A donor at the centre of a square quantum well

An electron between hard walls at z = 0 and 1.5 has H = ½p² − 1/r, with r measured from z = 0.75 on the axis, in effective atomic units. In the continuum, enclose E, the lowest level with L_z = −1 that is even about the midplane, measured from (2/9)π².

Bounds are rounded outwards (lower ones down, upper ones up), with the costs Δ rounded down, and θ and the lowest K up. Percentages come from the printed bounds, and the one after “at most” is rounded up.

With ρ the distance in the plane, 1/r ≤ 1/ρ gives the two-dimensional level n = 3/2, E ≥ −2/9.

Subband n is sin(nπz/1.5). The next six subbands of even parity, 3, 5, 7, 9, 11 and 13, cost 8, 24, 48, 80, 120 and 168 times (2/9)π² more than the lowest, or at least Δ = 17.5, 52.6, 105, 175, 263 and 368. Hydrogen's level n = 2 gives ⟨1/r⟩ ≤ √(2⟨K⟩)/2 for the whole kinetic energy K. The ratio of that bound to K's excess over the threshold falls as K grows. So in the higher subbands it is greatest at their lowest K, about 19.8, where it's √39.6/35 ≤ θ = 0.18. So 0.82Δ is left after the attraction. Let V(ρ) be the elements of 1/r from the lowest subband, with V₁ the diagonal one. Keeping that subband alone, the planar well of depth V₁ bounds E from above. Completing a square with each higher subband's remaining cost gives the deeper well W = V₁ + ΣV²/(0.82Δ), which bounds it from below. The table shows three of the V. Its W sums five, unrounded, and charges the rest of the variance to the sixth Δ.
ρ | 1/ρ | V₁ | V to 3 | V to 5 | V to 7 | variance of 1/r | W | 0.98/ρ + 0.006
0.06 | 16.7 | 6.44 | −3.3 | 2.0 | −1.4 | 19 | 7.35 | 16.3
0.1 | 10.0 | 5.15 | −2.2 | 1.1 | −0.63 | 6.7 | 5.52 | 9.81
0.2 | 5.00 | 3.51 | −1.0 | 0.29 | −0.12 | 1.1 | 3.59 | 4.91
0.3 | 3.33 | 2.67 | −0.54 | 0.088 | −0.029 | 0.30 | 2.69 | 3.27
0.5 | 2.00 | 1.80 | −0.20 | 0.0030 | −0.0051 | 0.039 | 1.80 | 1.97
0.9 | 1.11 | 1.07 | −0.047 | −0.0048 | −0.0018 | 0.0023 | 1.07 | 1.09
2 | 0.500 | 0.496 | −0.0051 | −8.4e-4 | −2.9e-4 | 2.7e-5 | 0.496 | 0.496
3 | 0.333 | 0.332 | −0.0015 | −2.7e-4 | −9.4e-5 | 2.5e-6 | 0.332 | 0.333
5 | 0.200 | 0.200 | −3.4e-4 | −6.2e-5 | −2.2e-5 | 1.2e-7 | 0.200 | 0.202
8 | 0.125 | 0.125 | −8.3e-5 | −1.5e-5 | −5.3e-6 | 7.2e-9 | 0.125 | 0.129
The last column is proved to exceed W, so E ≥ −0.006 − 0.98²/(2·1.5²) ≥ −0.220. The mean squared separation along z is 2.25·(1/12 − 0.5/π²) ≈ 0.0735, so far out V₁ ≈ 1/ρ − 0.0368/ρ³.

Fine staircases put V₁'s level between −0.214083 and −0.214023, so E ≤ −0.214023. All the V² add up to the variance of 1/r in the lowest subband, so W's sum can stop after a few terms, with the remainder charged to the next Δ:
terms | next Δ | lower | gap/binding | seconds
0 | 17.5 | −0.214166 | 0.067% | 0.6
1 | 52.6 | −0.214162 | 0.065% | 0.6
2 | 105 | −0.214161 | 0.064% | 0.6
3 | 175 | −0.214161 | 0.064% | 0.6
5 | 368 | −0.214161 | 0.064% | 0.6
So one subband misses at most 0.065% of the binding energy, which is taken at the upper bound. The staircases' own error is 43% of the last gap.

The one-subband state has ⟨ρ⟩ ≈ 3.12 and ⟨V₁⟩ ≈ 0.416, and ⟨V²⟩/Δ is 0.0011/17.5 ≈ 6.3e-5 for 3, 6.6e-5/52.6 ≈ 1.3e-6 for 5, 1.8e-5/105 ≈ 1.7e-7 for 7, 6.1e-6/175 ≈ 3.5e-8 for 9 and 2.8e-6/263 ≈ 1.1e-8 for 11 (uncertified).

Moving the donor (at the centre only odd n couple):
its z | θ | lower | upper | gap/binding
0.75 | 0.18 | −0.214161 | −0.214023 | 0.064%
0.5625 | 0.32 | −0.211664 | −0.211360 | 0.14%
0.375 | 0.32 | −0.204869 | −0.204426 | 0.22%
0.1875 | 0.32 | −0.195739 | −0.195356 | 0.20%
0 | 0.32 | −0.186115 | −0.185838 | 0.15%
−0.375 | 0.32 | −0.168345 | −0.168192 | 0.091%